Boundary terms in a cluster bound for the pair-hopping model on the square lattice with diagonal bonds at n = 3/5

Spin-½ electrons move on an infinite two-dimensional lattice. The bond vectors, in the lattice basis, are of two types:
  α (sides): (1,0), (0,1), with t = 1, W = −1
  β (diagonals): (1,1), (1,−1), with t = 0.5, W = −0.25
Each site has eight bonds.

  H = Σ_bonds [−t T_ij − W P_ij] + Σ_sites U d_i,

with T_ij = Σ_σ (c†_iσ c_jσ + h.c.), n_i = n_i↑ + n_i↓, d_i = n_i↑ n_i↓ and P_ij = c†_i↑ c†_i↓ c_j↓ c_j↑ + h.c. Here U = 4. There are n = 3/5 electrons per site, and e is the ground-state energy per site.

Take the cluster 00 01 02 10 11 12, with sites numbered 1 to 6 in that order. Sites are named by position, so 10 is the site at (1,0). Which equalities between the means of equivalent operators raise its lower bound on e most, starting from equal weights?

Bounds are rounded outwards (lower ones down, upper ones up). Gaps and percentages come from the printed numbers.

Averaging a ground state over the lattice's symmetries keeps its energy and gives equivalent terms equal means. So if a cluster operator h has the same total coefficient, for each type of term, as one cell of H − μ Σ n_i, then e − 0.6μ = ⟨h⟩, which is at least the lowest level λ of h over all sectors of particle number and Sᶻ. Each bound has its own best μ, and a cluster's means refer to a mixture of the lowest states of h with the right density. The cluster has the bonds α 12 14 23 25 36 45 56, β 15 24 26 35. Equal weights give
  h = −(2/7)(T_12 + T_14 + T_23 + T_25 + T_36 + T_45 + T_56) − 0.25(T_15 + T_24 + T_26 + T_35) + (2/3)(d_1 + d_2 + d_3 + d_4 + d_5 + d_6) + (2/7)(P_12 + P_14 + P_23 + P_25 + P_36 + P_45 + P_56) + 0.125(P_15 + P_24 + P_26 + P_35) − μ[(1/6)(n_1 + n_2 + n_3 + n_4 + n_5 + n_6)],
and e ≥ −2.1224 at μ ≈ −0.31. The largest sector has 400 states. Some of the means that should agree are (uncertified)
  T_12 0.679, T_14 1.179, T_25 0.979;
  P_12 0.021, P_14 0.093, P_25 0.070;
  n_1 0.642, n_2 0.516.

Upper bounds come from trial states. Uncorrelated sites, filled at random so as to minimize just the on-site terms, have energy 0. A Hartree–Fock state with no appreciable local spins and about equal densities on all sites gives e ≤ −1.3111. Separate strips holding 3/4 of the bonds, in matrix-product states of bond dimension 50, give e ≤ −1.2495. A gap is the distance from a lower bound to −1.3111, relative to the energy 1.3111 gained over the uncorrelated sites.

If operators F and G are equivalent in the lattice, a multiple of F − G may be added to h, and the best one forces ⟨F⟩ = ⟨G⟩. Below, operators are averaged over the permutations generated by (1 3)(4 6) and (1 4)(2 5)(3 6). We write S_i for the spin at i, X_ij = Σ_σ (c†_iσ c_jσ + h.c.) n_i,−σ, Y_ij = Σ_σ (c†_iσ c_jσ + h.c.)(n_i,−σ − n_j,−σ)², S_ij = ½ c†_i σ c_j + h.c. (σ being the Pauli matrices) and R_kij = c†_k↑ c†_k↓ (c_i↓ c_j↑ + c_j↓ c_i↑) + h.c. For the five types of operator whose means disagree most, among simple ones on up to three orbitals, imposing just the most violated relation gives
  T_14 − T_12, with mean 0.500: e ≥ −1.9664;
  Y_14 − Y_12, with mean 0.397: e ≥ −1.9948;
  n_1 T_25 − n_2 T_45, with mean 0.316: e ≥ −2.0336;
  X_14 − X_21, with mean 0.190: e ≥ −2.0473;
  S_1·S_2 − S_1·S_4, with mean 0.160: e ≥ −1.9947.
Each step below makes such trials and keeps the best, reoptimizing all coefficients. An arrow is a translation, and ~ another symmetry.
step | F | G | their sites | ⟨F⟩, ⟨G⟩ before | both after | lower bound | its rise as a share of the starting gap
1 | T_14 | T_12 | 00 10 ~ 00 01 | 1.179, 0.679 | 0.779 | −1.9664 | 19%
2 | X_25 | X_12 | 01 11 ~ 00 01 | 0.248, 0.132 | 0.171 | −1.9440 | 2.8%
3 | n_1 | n_2 | 00 → 01 | 0.635, 0.531 | 0.600 | −1.9303 | 1.7%
4 | R_125 | R_214 | 00 01 11 ~ 01 00 10 | 0.117, −0.0002 | 0.092 | −1.9230 | 0.9%
5 | X_21 | X_14 | 01 00 ~ 00 10 | 0.206, 0.165 | 0.182 | −1.9137 | 1.1%
6 | R_214 | R_245 | 01 00 10 ~ 01 10 11 | 0.096, 0.072 | 0.090 | −1.9106 | 0.4%
7 | R_245 | R_145 | 01 10 11 ~ 00 10 11 | 0.090, 0.059 | 0.089 | −1.9086 | 0.2%
8 | n_1 T_25 | n_1 T_45 | 00 01 11 ~ 00 10 11 | 0.425, 0.398 | 0.412 | −1.9082 | 0.05%
9 | n_2 S_4·S_5 | n_2 S_1·S_4 | 01 10 11 ~ 01 00 10 | −0.029, −0.037 | −0.029 | −1.9077 | 0.1%
10 | P_25 | P_14 | 01 11 → 00 10 | 0.046, 0.040 | 0.042 | −1.9065 | 0.1%
11 | S_1·S_24 | S_2·S_15 | 00 01 10 ~ 01 00 11 | −0.161, −0.170 | −0.167 | −1.9061 | 0.05%
12 | n_2 n_5 | n_1 n_2 | 01 11 ~ 00 01 | 0.293, 0.285 | 0.288 | −1.9059 | 0.02%
13 | n_2 T_15 | n_1 T_24 | 01 00 11 ~ 00 01 10 | 0.177, 0.170 | 0.175 | −1.9056 | 0.04%

Steps 2, 4, 5, 6, 7, 8, 9, 11, 12 and 13 bring in operators that h did not contain. Rounded to three decimals, the final certificate, at μ = 0.411, adds to h
  0.465(T_14 − T_12) + 0.463(X_25 − X_12) + 0.569(n_1 − n_2) + 0.458(R_125 − R_214) + 0.431(X_21 − X_14) + 0.37(R_214 − R_245) − 0.138(R_245 − R_145) + 0.053(n_1 T_25 − n_1 T_45) + 0.177(n_2 S_4·S_5 − n_2 S_1·S_4) + 0.429(P_25 − P_14) + 0.059(S_1·S_24 − S_2·S_15) + 0.121(n_2 n_5 − n_1 n_2) + 0.087(n_2 T_15 − n_1 T_24).
With 0, 1, 2, … electrons the lowest levels are about 0.00, −1.29, −2.152, −2.153, −2.152, −2.153, −2.108, −1.86, −1.43, −0.56, 0.42, 1.63, 3.18. The proved minimum gives e ≥ −2.1527 + 0.411 × 0.6 = −1.9061. A separate certificate, not shown, has less rounded coefficients, and its own minimum over all particle numbers gives −1.9056.

Optimizing the weights of H's terms imposes 6 relations and gives −1.9237. Whole families add to that:
family | more relations | lower bound | share of that gap closed
+ S_k·S_ij | 4 | −1.9066 | 2.8%
+ X_ij | 4 | −1.9074 | 2.7%
+ R_kij | 4 | −1.9124 | 1.8%
+ n_k T_ij | 4 | −1.9145 | 1.5%
+ n_k S_i·S_j | 4 | −1.9148 | 1.5%
+ S_i·S_j | 2 | −1.9152 | 1.4%
+ n_i n_j | 2 | −1.9185 | 0.8%
+ Y_ij | 2 | −1.9191 | 0.8%
+ d_k T_ij | 4 | −1.9197 | 0.7%
+ n_i d_j | 4 | −1.9198 | 0.6%
+ d_k S_i·S_j | 4 | −1.9233 | 0.1%
+ the families on up to two orbitals together | 16 | −1.9055 | 3.0%
+ the families on up to three orbitals together | 41 | −1.9003 | 3.8%
The first eight families' largest mismatches at the optimized weights are S_1·S_24 −0.129 against S_2·S_15 −0.176; X_15 0.150 against X_24 0.107; R_125 0.112 against R_214 0.065; n_1 T_25 0.418 against n_2 T_14 0.387; n_2 S_4·S_5 −0.029 against n_1 S_2·S_5 −0.046; S_1·S_2 −0.082 against S_2·S_5 −0.124; n_2 n_5 0.306 against n_1 n_2 0.277; Y_25 0.372 against Y_12 0.329.
The families d_i d_j and n_k n_i n_j, with three relations in all, gain next to nothing alone and have no row. The last row took 0.9 s from a warm start, and the 13 chosen relations reach 98% of its gain over their starting point.

The gap 0.5892 of the best bound splits among the terms of H by the difference of their uncertified means:
term | coefficient per site | mean in the bound | in the best trial state | part of the gap
d_i | 4 | 0.0418 | 0.0900 | 0.193
T_ij on α bonds | −2 | 0.8221 | 0.7146 | 0.215
P_ij on α bonds | 2 | 0.0417 | 0.0638 | 0.044
T_ij on β bonds | −1 | 0.5098 | 0.3785 | 0.131
P_ij on β bonds | 0.5 | 0.0068 | 0.0179 | 0.006

Result: −1.9003 ≤ e ≤ −1.3111, a gap of 45%. The lower bound comes from adding the families on up to three orbitals together, by a separate certificate that is not shown.